Bottom of the lowest band, from local energies, in a rectangular lattice with plane group pg

A particle in the infinite continuum has H = −∇² + V, where

V = −0.4 C₁ + 0.5 C₂ − 0.2 C₃
C₁ = cos x
C₂ = sin x sin y
C₃ = sin 2y

The coordinates are the phases bᵢ·r of the cell's reciprocal basis, so ∇² = ∂x² + 0.5∂y², with energies in units of ħ²b₁²/2m. Reciprocal vectors G = (h, j) have integer entries, and |G|² = h² + 0.5j². Bound the least energy E₀, which is measured from V's mean.

Bounds are rounded outwards (lower ones down, upper ones up). Percentages come from the printed numbers.

Term by term V ≥ −(0.4×1 + 0.5×1 + 0.2×1) = −1.1, and subdividing the cell proves V ≥ v = −0.763. To improve on E₀ ≥ −0.763, write H = (∇ + ∇S)†·(∇ + ∇S) + ε, with S real and periodic. Here ε = V + ∇²S − |∇S|² is the local energy of exp(−S). The first term is nonnegative and annihilates exp(−S), so min ε ≤ E₀ ≤ max ε (Barta).

Build S from C₁, C₂ and C₃. Each symmetrized wave C below has −∇²C = tC, so its coefficient in ∇Cᵢ·∇Cⱼ is that in CᵢCⱼ times (tᵢ + tⱼ − t)/2.

wave | t | size at most
C₁ | 1 | 1
C₂ | 1.5 | 1
C₃ | 2 | 1
C₄ = sin x cos y | 1.5 | 1
C₅ = cos 2y | 2 | 1
C₆ = cos x sin 2y | 3 | 1
C₇ = cos 2x | 4 | 1
C₈ = sin 2x sin y | 4.5 | 1
C₉ = sin x cos 3y | 5.5 | 1
C₁₀ = cos 2x cos 2y | 6 | 1
C₁₁ = cos 4y | 8 | 1

C₁² = 1/2 + (1/2) C₇, so |∇C₁|² = 1/2 − (1/2) C₇
C₁C₂ = (1/2) C₈, so ∇C₁·∇C₂ = −(1/2) C₈
C₁C₃ = C₆, so ∇C₁·∇C₃ = 0
C₂² = 1/4 − (1/4) C₅ − (1/4) C₇ + (1/4) C₁₀, so |∇C₂|² = 3/8 − (1/8) C₅ + (1/8) C₇ − (3/8) C₁₀
C₂C₃ = (1/2) C₄ − (1/2) C₉, so ∇C₂·∇C₃ = (1/2) C₄ + (1/2) C₉
C₃² = 1/2 − (1/2) C₁₁, so |∇C₃|² = 1 + C₁₁

For S = s₁C₁ + s₂C₂ + s₃C₃, ε has mean −0.5 s₁² − 0.375 s₂² − s₃², and its terms include C₁ times −0.4 − s₁, C₂ times 0.5 − 1.5 s₂ and C₃ times −0.2 − 2 s₃.

The coefficients −0.4, 1/3 and −0.1 would make ∇²S cancel V. Tuned for a term-by-term estimate, S = −0.34 C₁ + 0.33 C₂ − 0.1 C₃ gives
ε = −0.1086375 − 0.06 C₁ + 0.005 C₂ + 0.033 C₄ + 0.0136125 C₅ + 0.0441875 C₇ − 0.1122 C₈ + 0.033 C₉ + 0.0408375 C₁₀ − 0.01 C₁₁.
The waves add up to at most 0.3519 in size, so E₀ ≥ −0.461.

Tuned for the true minimum, S = −0.28 C₁ + 0.26 C₂ − 0.093 C₃ gives
ε = −0.073199 − 0.12 C₁ + 0.11 C₂ − 0.014 C₃ + 0.02418 C₄ + 0.00845 C₅ + 0.03075 C₇ − 0.0728 C₈ + 0.02418 C₉ + 0.02535 C₁₀ − 0.008649 C₁₁.
At (π/2, 3π/2), ε ≈ −0.206, and subdivision proves −0.213 ≤ ε ≤ 0.17 everywhere.

Since min ε is concave in S, it can be maximized numerically, and then proved by subdivision. The listed waves join S in order of their terms' sizes in the last ε above. The shortfall is measured from the upper end of −0.12265 ≤ E₀ ≤ −0.12264, which Ritz's method and a Schur complement give in 451 fully symmetric functions (the ground state is positive, so it has that symmetry).

waves in S | rounded coefficients of C₁, C₂, C₃ | E₀ ≥ | relative shortfall | time
C₁, C₂ and C₃ | −0.28, 0.26, −0.093 | −0.212 | 73% | 30 ms
+ C₇, C₈ | −0.34, 0.28, −0.092 | −0.191 | 56% | 47 ms
+ C₄, C₉, C₁₀ | −0.35, 0.31, −0.094 | −0.159 | 30% | 77 ms
+ C₅, C₆, C₁₁ | −0.35, 0.31, −0.099 | −0.139 | 13% | 84 ms
+ 11 more from the previous row's ε | −0.37, 0.32, −0.098 | −0.1298 | 5.8% | 0.2 s
+ 22 more from the previous row's ε | −0.37, 0.32, −0.10 | −0.1262 | 2.9% | 0.4 s

Second-order perturbation theory gives −0.4²×(1/2)/1 − 0.5²×(1/4)/1.5 − 0.2²×(1/2)/2 ≈ −0.1317, which is provably too low, by about 7.4% of |E₀|.

Scale V by λ, and compare the first row's bound and relative shortfall with those of the Schur complement on the 6 functions of least t, which lowers λV among the rest to a floor proved afresh for each λ. Barta's bounds use the unrounded coefficients.

λ | E₀ at most | floor of λV | rounded coefficients in S | Barta | Schur
0.25 | −0.00818791 | −0.191 | −0.094, 0.080, −0.025 | −0.01799 (120%) | −0.00818855 (0.0078%)
1 | −0.12264 | −0.763 | −0.28, 0.26, −0.093 | −0.212 (73%) | −0.12323 (0.48%)
4 | −1.28 | −3.06 | −0.64, 0.65, −0.28 | −1.61 (26%) | −1.51 (18%)
16 | −8.27 | −12.3 | −1.4, 1.5, −0.65 | −8.88 (7.4%) | −12.33 (49%)

Barta's bound is the higher only at λ = 16.